Raising a lower bound with T1 and T2 operators, a few at a time: one C=C bond and one lone pair of cis-dichloroethylene with its C2–C3 bond stretched to 2.55 Å

cis-dichloroethylene (C₂H₂Cl₂, SMILES Cl/C=C\Cl, with its heavy atoms numbered from the left), with its C2–C3 bond stretched from 1.32 to 2.55 Å. We keep 6 electrons in 5 atom-centred combinations of RHF/6-31G orbitals, and freeze the other 42. They are 1 = p(Cl1), 2 = sp(C2→C3), 3 = sp(C3→C2), 4 = p(C2), 5 = p(C3).

Let a_p and b_p remove an up and a down electron from orbital p, and E_pq = a_p†a_q + b_p†b_q. Then H = Σ h_pq E_pq + ½ Σ (pq|rs) (E_pq E_rs − δ_qr E_ps) is defined by these rounded integrals, with h_pq = h_qp and (pq|rs) = (qp|rs) = (rs|pq). Any others are set to zero. That can drop small repulsion integrals. With that and the rounding, this H is only a model of the active space. Energies are in millihartree.
h11 = −1802, h22 = −2034, h33 = −1848, h44 = −1885, h55 = −1610, h14 = −85, h15 = −3, h23 = −90, h45 = −15
(11|11) = 539, (11|22) = 257, (11|33) = 159, (11|44) = 263, (11|55) = 136, (22|22) = 620, (22|33) = 294, (22|44) = 509, (22|55) = 238, (33|33) = 620, (33|44) = 240, (33|55) = 511, (44|44) = 556, (44|55) = 204, (55|55) = 560
(14|14) = 2, (23|23) = 7, (24|24) = 47, (35|35) = 47, (45|45) = 2
(11|23) = −7, (22|14) = −2, (22|23) = −2, (22|45) = −5, (33|15) = 4, (33|23) = −2, (33|45) = −7, (44|23) = −6, (44|45) = −7, (55|14) = −2, (55|15) = 4, (55|23) = −6, (55|45) = −10
(12|24) = −2, (23|45) = 2, (24|35) = 6

E₀ is the lowest energy of this finite-basis H for 6 electrons with total spin 0. ⟨H⟩ is linear in the moments γ_pq = ⟨E_pq⟩ and Γ(pq|rs) = ⟨E_pq E_rs⟩ − δ_qr γ_ps, the spin-free one- and two-electron reduced density matrices (RDMs). As H is real, we can take the state to be real, with γ_pq = γ_qp and Γ(pq|rs) = Γ(rs|pq) = Γ(qp|sr). Minimizing ⟨H⟩ over all values of the moments that meet a chosen set of necessary conditions is a semidefinite program, and gives a lower bound (the variational 2-RDM method, or bootstrap).

Our operators are the excitations E_pq, the triplet excitations M_pq = √6 b_p†a_q, the singlet pairs S_pq = b_q a_p + b_p a_q, the triplet pairs T_pq = √6 a_q a_p, the hole pairs S† and T†, and c_p = √2 a_p and c†. The square roots only clear fractions. Averaging a state over all directions of its spin leaves γ and Γ unchanged, so we always do so, for trial states too. Then γ and Γ determine the averages of our operators' products, through ⟨a_p†a_q⟩ = γ_pq/2, ⟨a_p†b_r†b_s a_q⟩ = [2Γ(pq|rs) + Γ(ps|rq)]/6 and ⟨a_p†a_r†a_s a_q⟩ = [Γ(pq|rs) − Γ(ps|rq)]/6, and the same with a and b exchanged.

The N-representability conditions that we impose are:
- Sum rules, two for the number of electrons and one for the total spin: Σ γ_pp = 6, Σ_r Γ(pq|rr) = 5γ_pq and Σ_r Γ(pr|rq) = −γ_pq.
- The square O†O has ⟨O†O⟩ ≥ 0 for every real combination O of the operators in a chosen basis, so that their moment matrix ⟨A†B⟩ is positive semidefinite. It has a block for each type of operator, and the constant 1 counts as type E. Complete blocks give the P (S, T), Q (S†, T†) and G (E, M) conditions.

For a cubic operator O, the three-body terms cancel in the anticommutator {O†, O} = O†O + OO†, which we take as its square. So ⟨{O†, O}⟩ ≥ 0 is one more condition on the same moments (Erdahl). Cubic operators in the basis get blocks of their own, with entries ⟨{A†, B}⟩. The blocks Ec and Ma hold the products E_pq c_r (spin 1/2) and M_pq a_r (spin 3/2), and if complete they give the T2 condition. Sc and Ta hold S_pq c_r (spin 1/2) and T_pq a_r (spin 3/2), and give T1. Not all are independent, as S_pq c_r + S_qr c_p + S_rp c_q = 0. As in the T2′ condition, block Ec can also take linear operators L′ and L″, through ⟨(O + L′)†(O + L′) + (O + L″)(O + L″)†⟩ ≥ 0. We still write this as ⟨{O†, O}⟩, counting L′ and L″ among O's terms and marking them, as in c1′ and c1″.

This H is small enough to diagonalize, so we do that first. To make a trial state, we take the main kets of the exact lowest state, and optimize and round their amplitudes. This trial state, which we don't normalize, gives an upper bound. In its kets, pq creates the singlet pair a_p†b_q† + a_q†b_p†, and pp creates a_p†b_p†.
ψ = 200|11 23 45⟩ + 87|11 33 45⟩ + 83|11 22 45⟩ + 64|11 24 35⟩ − 51|15 23 44⟩ + 46|11 33 44⟩ + 44|11 22 55⟩ + 37|11 23 55⟩ + 35|11 23 44⟩ − 27|15 33 44⟩ − 18|15 22 44⟩ − 15|12 35 44⟩ − 14|11 22 33⟩ + 13|14 22 55⟩ + 13|14 23 55⟩ + 11|11 33 55⟩ + 9|11 22 44⟩ − 7|11 44 55⟩ + 4|14 33 55⟩ − 3|14 22 33⟩ + 2|23 44 55⟩
Its energy is U ≈ −7041.086, and its correlation energy, counted from the determinant of its most occupied natural orbitals, is 189. The orbitals hold 1.93, 0.99, 1.01, 1.06 and 1.01 electrons. By the gap we mean U minus the lower bound, and by a gain or loss a rise or fall of the lower bound. We also use E₀ to judge our progress and decide when to stop.

We start with every linear and quadratic operator in the basis. The bound is then −7045.27.

At each step we look for single operators or small groups that would rule out the current minimizer, and shortlist them, mainly by cheap estimates that use ψ. We try each candidate by solving again, and keep the one that raises the bound most per operator. Those that we show or work through are picked afterwards: the winner, and a sample that favours large gains and violations. Choices are made before rounding, and ties or very near ties are broken arbitrarily. Gains, losses and computed bounds follow from the rounded gaps, so a very small gain or loss shows as zero. Moments, matrix entries, weights and other diagnostics are each rounded from unrounded values, so they can disagree in the last digits, or show as zero when small. Numbers are computed in floating point unless they are called proved. Proved bounds are rounded outwards, and the windows between them come from the printed numbers, as do percentages. By the minimizer we mean the optimal moments, taken near their analytic centre if they aren't unique.

The dual solution is a certificate: it writes ⟨H⟩ as the bound plus nonnegative terms, such as weighted squares. A term's slack is its value in ψ, so the slacks add up to the gap and show where the bound, or ψ, falls short. In a tight certificate, an operator's square can therefore have a large weight only if the operator nearly annihilates ψ. A certificate's split into squares isn't unique, so squares that we quote in different places can come from different splits. If a square averages to −v at the minimizer, forcing it up to zero should raise the bound by about kv²/2, where k is its stiffness. A new operator often gains more than that, since it allows other squares too. One extra solve gives the stiffness of every square: 1/k = gᵀ(∇²Φ)⁻¹g, where g is the gradient of that average with respect to the independent moments, and Φ = −μ Σ log det is the interior-point solver's barrier, summed over the blocks and scalar inequalities, at the central path's point with μ = gap/200.

Step 1. The gap is 4.18. We try 22 candidates, and show 10.
Terms with most slack, taking at most one from each block: the square of M32 + 0.99 M54 + 0.97 M23 + 0.96 M45 + … with weight 5.5 has 0.8; the square of E44 + 0.99 E22 + 0.64 E11 − 3.3 + … with weight 264 has 0.6; the square of S24 + 0.99 S35 − 0.48 S25 − 0.47 S34 + … with weight 14 has 0.43.
(a) The minimizer has Γ(23|32) = 0.72 (0.64 in ψ; coefficient 7 in ⟨H⟩, counting every term with this moment). For A = M22a5 and B = M33a5,
⟨{A†, A}⟩ = 3γ22 − 3Γ(22|22) − Γ(22|55) − 2Γ(25|52) = 1.643
⟨{A†, B}⟩ = −Γ(22|33) − 2Γ(23|32) = −2.235, ⟨{B†, B}⟩ = 3γ33 − 3Γ(33|33) − Γ(33|55) − 2Γ(35|53) = 2.97
So O = A + 0.75B has ⟨{O†, O}⟩ = −0.039, against 0.020 in ψ.
Adding M22a5 and M33a5 would give the enlarged matrix the lowest eigenvalue −0.027, whose eigenvector's square has stiffness 1100, which suggests a gain of 0.40. They gain 0.36, though neither helps alone.
(b) The minimizer has Γ(25|52) = −0.151 (−0.04 in ψ; coefficient 0 in ⟨H⟩), Γ(23|32) = 0.717 (0.64 in ψ; coefficient 7 in ⟨H⟩), γ22 = 0.991, γ33 = 1.019, γ55 = 1.005, Γ(22|33) = 0.801, Γ(22|55) = 1.033, Γ(33|55) = 0.986 and Γ(35|53) = −0.793. For O = S35c2 − 0.4 S25c3,
⟨{O†, O}⟩ = [4 − 2γ22 − 2γ33 − 2γ55 + Γ(22|33) + Γ(22|55) + 2Γ(33|55) + 2Γ(35|53)] + 0.16[4 − 2γ22 − 2γ33 − 2γ55 + Γ(22|33) + 2Γ(22|55) + 2Γ(25|52) + Γ(33|55)] − 0.8[γ22 + γ33 + γ55 + Γ(23|32) − 2 − Γ(22|55) − Γ(25|52) − Γ(33|55) − Γ(35|53)] = 0.190 + 0.243 − 0.526 = −0.093, against 0.039 in ψ.
Adding S25c3 and S35c2 would give eigenvalue −0.080 and stiffness 140, so we expect 0.45. They gain 0.40, though neither helps alone.
(c) For O = E53c2 − 0.4 E52c3,
⟨{O†, O}⟩ = [2γ55 + Γ(22|33) − Γ(22|55) + 2Γ(35|53)] + 0.16[2γ55 + Γ(22|33) + 2Γ(25|52) − Γ(33|55)] − 0.8[Γ(23|32) − γ55 − Γ(25|52) − Γ(35|53)] = 0.192 + 0.244 − 0.525 = −0.089, against 0.048 in ψ.
Adding E52c3 and E53c2 would give eigenvalue −0.077 and stiffness 160, so we expect 0.47. They gain 0.43, though neither helps alone.
Gains from other candidates: E34c3, E52c3 and E53c2 → 0.55; M33a4, M51a5 and M54a5 → 0.25; S22c3 and S44c3 → 0.21; S22c4, S25c3 and S35c2 → 0.52; S23c5 and S25c3 → 0.40; S23c5 and S35c2 → 0.40; S33c2 and S55c2 → 0.24.
We keep E52c3 and E53c2. To see why E53c2 and E52c3 go together, note that (E53c2)†|11 23 45⟩ = (E52c3)†|11 23 45⟩ and (E53c2)†|11 24 35⟩ = −2 (E52c3)†|11 23 45⟩. In ψ, |11 23 45⟩ and |11 24 35⟩ have amplitudes 200 and 64, so they cancel in the adjoint of E53c2 − 0.36 E52c3. Its square averages to 0.035 in ψ, against 0.17 for E53c2 alone. The new certificate has E52c3 in the square of E53c2 − 0.35 E52c3, with weight 8.8.

Step 2. The gap is 3.75. We try 52 candidates, and show 6.
The off-diagonal moments that lower the minimizer's energy most, relative to ψ, are γ14 = 0.254 (0.246 in ψ; coefficient −170 in ⟨H⟩), γ45 = 0.427 (0.400 in ψ; coefficient −30 in ⟨H⟩) and Γ(24|24) = −0.028 (−0.011 in ψ; coefficient 47 in ⟨H⟩).
Gains from some candidates: E34c3 → 0.12; E42c2 → 0.14; E43c3 → 0.13; M22a4 and M52a3 → 0.17; S22c3 and S33c2 → 0.16; S33c2 and S55c2 → 0.18.
A larger group can help where its members can't. So when progress is slow, we may also add many of a block's operators at once, and repeatedly drop those that the certificate needs least. Of the groups along the way that are small enough for one step (never over 14) and keep over 15% of the gain that the pruning starts with, we take the one that gains most per operator. Blocks that are hardly violated or lack fewer than four operators are left out. A dash means that the operators added gain too little to be worth pruning, or that pruning left no such group. In block Ec the pruning starts from only 64 of the missing operators.
block | lowest eigenvalue if complete | missing operators | gain from all | group left by pruning | its gain | per operator
Ec | −0.10 | 133 | 3.10 | E23c5, E24c2, E25c2, E25c3, E32c4, E33c4, E33c5, E34c2, E34c3, E35c2, E35c3, E55c4 | 0.34 | 0.028
Ma | −0.10 | 50 | 2.28 | M22a5, M23a4, M32a4, M41a5, M42a3, M44a5 | 0.39 | 0.065
Sc | −0.10 | 50 | 2.37 | S22c4, S25c3, S33c4, S35c2, S44c5, S45c1, S55c4 | 0.86 | 0.12
We keep E42c2, which takes two electrons from sp(C2→C3) and puts one into p(C2).

Step 3. The gap is 3.61. We try 51 candidates, and show 9.
(a) The minimizer has γ22 = 0.999 (0.989 in ψ) and γ33 = 1.023 (1.013 in ψ). For A = S22c3, B = S33c2 and C = S45c2,
⟨{A†, A}⟩ = 8 − 8γ22 − 4γ33 + 4Γ(22|22) + 4Γ(22|33) = 0.01
⟨{A†, B}⟩ = 4γ23 − 4Γ(22|23) − 4Γ(23|33) = −0.040, ⟨{B†, B}⟩ = 8 − 4γ22 − 8γ33 + 4Γ(22|33) + 4Γ(33|33) = 0.00
⟨{A†, C}⟩ = −2Γ(24|35) − 2Γ(25|34) = −0.33, ⟨{B†, C}⟩ = 4Γ(34|35) = −0.07, ⟨{C†, C}⟩ = 4 − 2γ22 − 2γ44 − 2γ55 + Γ(22|44) + Γ(22|55) + 2Γ(44|55) + 2Γ(45|54) = 3.29
So O = A + 0.8B + 0.1C has ⟨{O†, O}⟩ = −0.10, against 0.015 in ψ.
Adding S22c3, S33c2 and S45c2 would give eigenvalue −0.063 and stiffness 210, so we expect 0.42. They gain 0.28, and separately they gain 0.00, 0.01 and 0.00.
(b) The minimizer has Γ(25|52) = −0.12 (−0.04 in ψ; coefficient 0 in ⟨H⟩) and Γ(22|55) = 1.045 (1.017 in ψ). For A = E53c2, B = E52c3 and C = E34c3,
⟨{A†, A}⟩ = 2γ55 + Γ(22|33) − Γ(22|55) + 2Γ(35|53) = 0.205
⟨{A†, B}⟩ = −γ55 + Γ(23|32) − Γ(25|52) − Γ(35|53) = 0.558, ⟨{B†, B}⟩ = 2γ55 + Γ(22|33) + 2Γ(25|52) − Γ(33|55) = 1.589
⟨{A†, C}⟩ = −Γ(25|34) = −0.133, ⟨{B†, C}⟩ = 2Γ(25|34) = 0.27, ⟨{C†, C}⟩ = 2γ33 − Γ(33|33) + Γ(33|44) + 2Γ(34|43) = 2.57
So O = A − 0.4B + 0.1C has ⟨{O†, O}⟩ = −0.010, against 0.051 in ψ.
Adding E34c3 would give eigenvalue −0.015 and stiffness 1200, so we expect 0.14. It gains 0.14.
Gains from other candidates: E24c2 → 0.03; E35c2 → 0.05; E54c5 → 0.04; M22a4 and M52a3 → 0.17; M33a5, M42a3 and M52a3 → 0.27; S22c3, S33c2 and S34c5 → 0.30; S33c2 → 0.01.
We keep E34c3, which takes two electrons from sp(C3→C2) and p(C2) and puts one into sp(C3→C2). The new certificate has E34c3 in the square of E53c2 − 0.28 E52c3 + 0.25 E42c2 + 0.05 E34c3, with weight 13.

Step 4. The gap is 3.47. We try 69 candidates, and show 4.
Gains from some candidates: E33c4 → 0.02; E44c4 → 0.04; M23a5, M32a5 and M52a3 → 0.21; S22c3 and S33c2 → 0.16.
We again add many operators at once and prune them. In block Ec the pruning starts from only 64 of the missing operators.
block | lowest eigenvalue if complete | missing operators | gain from all | group left by pruning | its gain | per operator
Ec | −0.056 | 131 | 2.82 | E11c5, E22c4, E23c5, E25c2, E25c3, E32c5, E33c4, E33c5, E35c2, E35c3, E43c3, E54c5, E55c4 | 0.64 | 0.049
Ma | −0.064 | 50 | 2.00 | – | – | –
Sc | −0.082 | 50 | 2.09 | S22c4, S22c5, S25c3, S33c4, S33c5, S35c2, S44c5, S45c1, S55c4 | 0.82 | 0.091
We keep S22c4, S22c5, S25c3, S33c4, S33c5, S35c2, S44c5, S45c1 and S55c4.

Step 5. The gap is 2.651. We try 23 candidates, and show 9.
Terms with most slack: the square of M45 + 0.9 M54 + 0.9 M32 + 0.9 M23 + … with weight 6.7 has 0.7; the square of E44 + 0.97 E22 + 0.58 E11 − 3.17 + … with weight 274 has 0.6.
(a) The minimizer has Γ(23|32) = 0.659 (0.645 in ψ; coefficient 7 in ⟨H⟩). For A = M22a5 and B = M33a5,
⟨{A†, A}⟩ = 3γ22 − 3Γ(22|22) − Γ(22|55) − 2Γ(25|52) = 1.4871
⟨{A†, B}⟩ = −Γ(22|33) − 2Γ(23|32) = −2.1253, ⟨{B†, B}⟩ = 3γ33 − 3Γ(33|33) − Γ(33|55) − 2Γ(35|53) = 3.024
So O = A + 0.7B has ⟨{O†, O}⟩ = −0.0066, against 0.010 in ψ.
Adding M22a5 and M33a5 would give eigenvalue −0.0046 and stiffness 1200, so we expect 0.013. They gain 0.009, though neither helps alone.
(b) The minimizer has Γ(22|44) = 1.013 (1.018 in ψ) and Γ(34|43) = −0.126 (−0.109 in ψ; coefficient 0 in ⟨H⟩). For A = S24c3, B = S34c2, C = S12c3 and D = S22c5,
⟨{A†, A}⟩ = 4 − 2γ22 − 2γ33 − 2γ44 + Γ(22|33) + 2Γ(22|44) + 2Γ(24|42) + Γ(33|44) = 0.197
⟨{A†, B}⟩ = −2 + γ22 + γ33 + γ44 − Γ(22|44) + Γ(23|32) − Γ(24|42) − Γ(33|44) − Γ(34|43) = 0.543, ⟨{B†, B}⟩ = 4 − 2γ22 − 2γ33 − 2γ44 + Γ(22|33) + Γ(22|44) + 2Γ(33|44) + 2Γ(34|43) = 1.64
⟨{A†, C}⟩ = −2γ14 + 2Γ(12|24) + 2Γ(14|22) + Γ(14|33) = 0.155, ⟨{B†, C}⟩ = γ14 − Γ(12|24) − Γ(13|34) − Γ(14|22) − Γ(14|33) = 0.03, ⟨{C†, C}⟩ = 4 − 2γ11 − 2γ22 − 2γ33 + 2Γ(11|22) + Γ(11|33) + 2Γ(12|21) + Γ(22|33) = 0.77
⟨{A†, D}⟩ = 2Γ(24|53) = −0.308, ⟨{B†, D}⟩ = −2Γ(23|54) − 2Γ(24|53) = −0.72, ⟨{C†, D}⟩ = 2Γ(12|35) = 0.08, ⟨{D†, D}⟩ = 8 − 8γ22 − 4γ55 + 4Γ(22|22) + 4Γ(22|55) = 0.90
So O = A − 0.3B − 0.2C + 0.1D has ⟨{O†, O}⟩ = −0.021, against 0.0080 in ψ.
Adding S12c3, S24c3 and S34c2 would give eigenvalue −0.027 and stiffness 330, so we expect 0.12. They gain 0.408, and separately they gain 0.060, 0.013 and 0.070.
Gains from other candidates: S12c3 → 0.060; S13c2 → 0.050; S23c1 → 0.063; S23c4 → 0.052; S33c1 → 0.061; S34c2 → 0.070; S55c1 → 0.017.
We keep S12c3, S24c3 and S34c2. Note that S24c3|11 23 45⟩ = S34c2|11 23 45⟩ and S24c3|11 24 35⟩ = −2 S34c2|11 23 45⟩. In ψ, |11 23 45⟩ and |11 24 35⟩ have amplitudes 200 and 64, so they cancel in S24c3 − 0.36 S34c2. Its square averages to 0.051 in ψ, against 0.20 for S24c3 alone. The new certificate has S34c2 in the square of S35c2 + 0.96 S24c3 + 0.53 S55c4 − 0.36 S25c3 − 0.22 S34c2 + …, with weight 7.8, and its cross terms with S34c2 supply −8.1 of the coefficient −14 of Γ(33|45) in ⟨H⟩.

Step 6. The gap is 2.243. We try 21 candidates, and show 6.
Off the diagonal, the energy is lowered most by γ14 = 0.250 (0.246 in ψ; coefficient −170 in ⟨H⟩), γ45 = 0.414 (0.400 in ψ; coefficient −30 in ⟨H⟩), Γ(24|24) = −0.016 (−0.011 in ψ; coefficient 47 in ⟨H⟩) and Γ(45|55) = 0.222 (0.211 in ψ; coefficient −20 in ⟨H⟩).
Gains from some candidates: M51a3, M52a5 and M53a4 → 0.005; S11c4, S14c5 and S44c1 → 0.061; S14c5 → 0.032; S15c4 → 0.032; S23c1 → 0.011; S55c1 → 0.014.
We again add many operators at once and prune them. In block Ec the pruning starts from only 64 of the missing operators.
block | lowest eigenvalue if complete | missing operators | gain from all | group left by pruning | its gain | per operator
Ec | −0.027 | 131 | 1.595 | E11c4, E11c5, E14c5, E25c3, E32c5, E33c4, E41c5, E45c5, E55c1, E55c4, E55c5 | 0.299 | 0.027
Ma | −0.033 | 50 | 0.771 | M11a2, M13a5, M31a5, M34a5, M42a4, M43a4, M43a5, M51a3, M52a5, M53a4 | 0.441 | 0.044
Sc | −0.042 | 38 | 0.866 | S15c2, S22c3, S24c5, S25c1, S33c2, S34c1, S44c2, S44c3, S45c2, S55c2, S55c3 | 0.206 | 0.019
We keep M11a2, M13a5, M31a5, M34a5, M42a4, M43a4, M43a5, M51a3, M52a5 and M53a4.

Step 7. The gap is 1.802. We try 42 candidates, and show 7.
Gains from some candidates: M12a5 → 0.007; M21a5 and M24a5 → 0.040; M24a5 → 0.035; M52a4 → 0.036; S13c2 → 0.026; S15c4 → 0.011; S23c1 → 0.026.
We again add many operators at once and prune them. In block Ec the pruning starts from only 64 of the missing operators.
block | lowest eigenvalue if complete | missing operators | gain from all | group left by pruning | its gain | per operator
Ec | −0.020 | 131 | 1.154 | – | – | –
Ma | −0.012 | 40 | 0.330 | M21a5, M24a5, M41a3, M51a2, M52a4 | 0.193 | 0.039
Sc | −0.016 | 38 | 0.425 | S11c4, S11c5, S44c1, S55c1 | 0.088 | 0.022
We keep M21a5, M24a5, M41a3, M51a2 and M52a4.

Step 8. The gap is 1.609. We try 26 candidates, and show 5.
Slack in each block or other part of the certificate, leaving out any that rounds to zero: E 0.52, M 0.03, S 0.27, S† 0.50, T† 0.02, Ma 0.20, Sc 0.07.
Terms with most slack: the square of E22 + 0.87 E44 + 0.55 E11 − 2.82 + … with weight 244 has 0.49; the square of S24† + 0.97 S35† + 0.54 S34† + 0.43 S25† + … with weight 13 has 0.32; the square of S44 + 0.93 S55 − 0.52 S14 − 0.47 S45 + … with weight 18 has 0.27.
Off the diagonal, the energy is lowered most by γ14 = 0.251 (0.246 in ψ; coefficient −170 in ⟨H⟩), γ45 = 0.422 (0.400 in ψ; coefficient −30 in ⟨H⟩), γ23 = 0.7497 (0.7470 in ψ; coefficient −180 in ⟨H⟩) and Γ(33|45) = 0.425 (0.405 in ψ; coefficient −14 in ⟨H⟩).
Gains from some candidates: M12a5, M22a3 and M42a5 → 0.046; M22a3 and M42a5 → 0.037; S13c2 → 0.035; S22c1 → 0.023; S23c1 → 0.035.
We again add many operators at once and prune them. In block Ec the pruning starts from only 64 of the missing operators.
block | lowest eigenvalue if complete | missing operators | gain from all | group left by pruning | its gain | per operator
Ec | −0.019 | 131 | 0.961 | E11c4, E11c5, E22c4, E23c5, E25c3, E44c1, E44c4, E44c5, E45c5, E55c4, E55c5, c5′, c4″, c5″ | 0.107 | 0.0076
Ma | −0.0047 | 35 | 0.137 | M13a4, M42a5, M53a5 | 0.044 | 0.015
Sc | −0.010 | 38 | 0.234 | S11c4, S11c5, S22c1, S23c1, S44c1, S55c1 | 0.108 | 0.018
We keep S13c2, which takes three electrons from p(Cl1), sp(C2→C3) and sp(C3→C2).

With 32 operators added, the bound is −7042.660 and the gap is 1.574. We stop here, after trying two more steps and undoing them, because they gain little per operator. The first one's best candidate, S11c4, S11c5, S22c1, S44c1 and S55c1, found by adding many operators at once and pruning them, would gain 0.073, which is only 0.015 per operator.

To judge what completing one block would gain, we can add up kv²/2 over the negative eigenvectors that it would have at the last minimizer:
block | lowest eigenvalue | Σ kv²/2 | gain
Ec | −0.017 | 0.81 | 0.926
Ma | −0.0035 | 0.039 | 0.102
Sc | −0.010 | 0.059 | 0.199
Ta | 0 | 0 | 0.000
Completing every cubic block would leave a gap of 0.645.

Call an orbital full if it holds over 1.5 electrons in ψ, empty if under 0.5, and otherwise half-full. This is what the bound loses when a whole class of operators is taken out of the basis, leaving aside the constant and any linear operators:
block | takes electrons from | puts them into | operators | loss
Ec | half-full, half-full | half-full | 4 | 0.000
Ma | full, half-full | full | 1 | 0.287
Ma | half-full, half-full | full | 1 | 0.535
Ma | full, half-full | half-full | 5 | 0.630
Ma | half-full, half-full | half-full | 8 | 0.658
Sc | full, half-full, half-full | – | 3 | 0.265
Sc | half-full, half-full, half-full | – | 10 | 0.827

The sum-of-squares certificate for the conditions that we chose, rounded to rational numbers and verified in exact arithmetic, proves E₀ ≥ −7042.660. These are some of its main squares:
weight | operator | slack
246 | E22 + 0.88 E44 + 0.56 E11 − 2.86 + … | 0.48
21 | M24a5 − 0.26 M52a4 − 0.25 M21a5 − 0.1 M43a4 + … | 0.03
20 | S24c3 + 0.33 S35c2 + 0.28 S22c5 − 0.26 S12c3 + … | 0.02
13 | S35c2 + 0.33 S33c4 − 0.26 S22c5 + 0.23 S33c5 + … | 0.02
13 | M43a5 + 0.94 M53a4 − 0.79 M11a2 + 0.71 M52a5 + … | 0.15
6.5 | M34a5 − 0.47 M53a4 − 0.29 M31a5 − 0.14 M42a4 + … | 0.02
Note that M34a5|15 23 44⟩ = −M31a5|11 23 45⟩. These kets have amplitudes −51 and 200 in ψ, so they cancel in M34a5 − 0.26 M31a5. Its square averages to 0.011 in ψ, against 0.12 for M34a5 alone.

With the trial state, we have proved −7042.660 ≤ E₀ ≤ −7041.085, a window of 1.575, or 0.83% of ψ's correlation energy. Our earlier diagonalization gave E₀ ≈ −7041.158, so the lower bound is off by 1.502 and the upper by 0.073.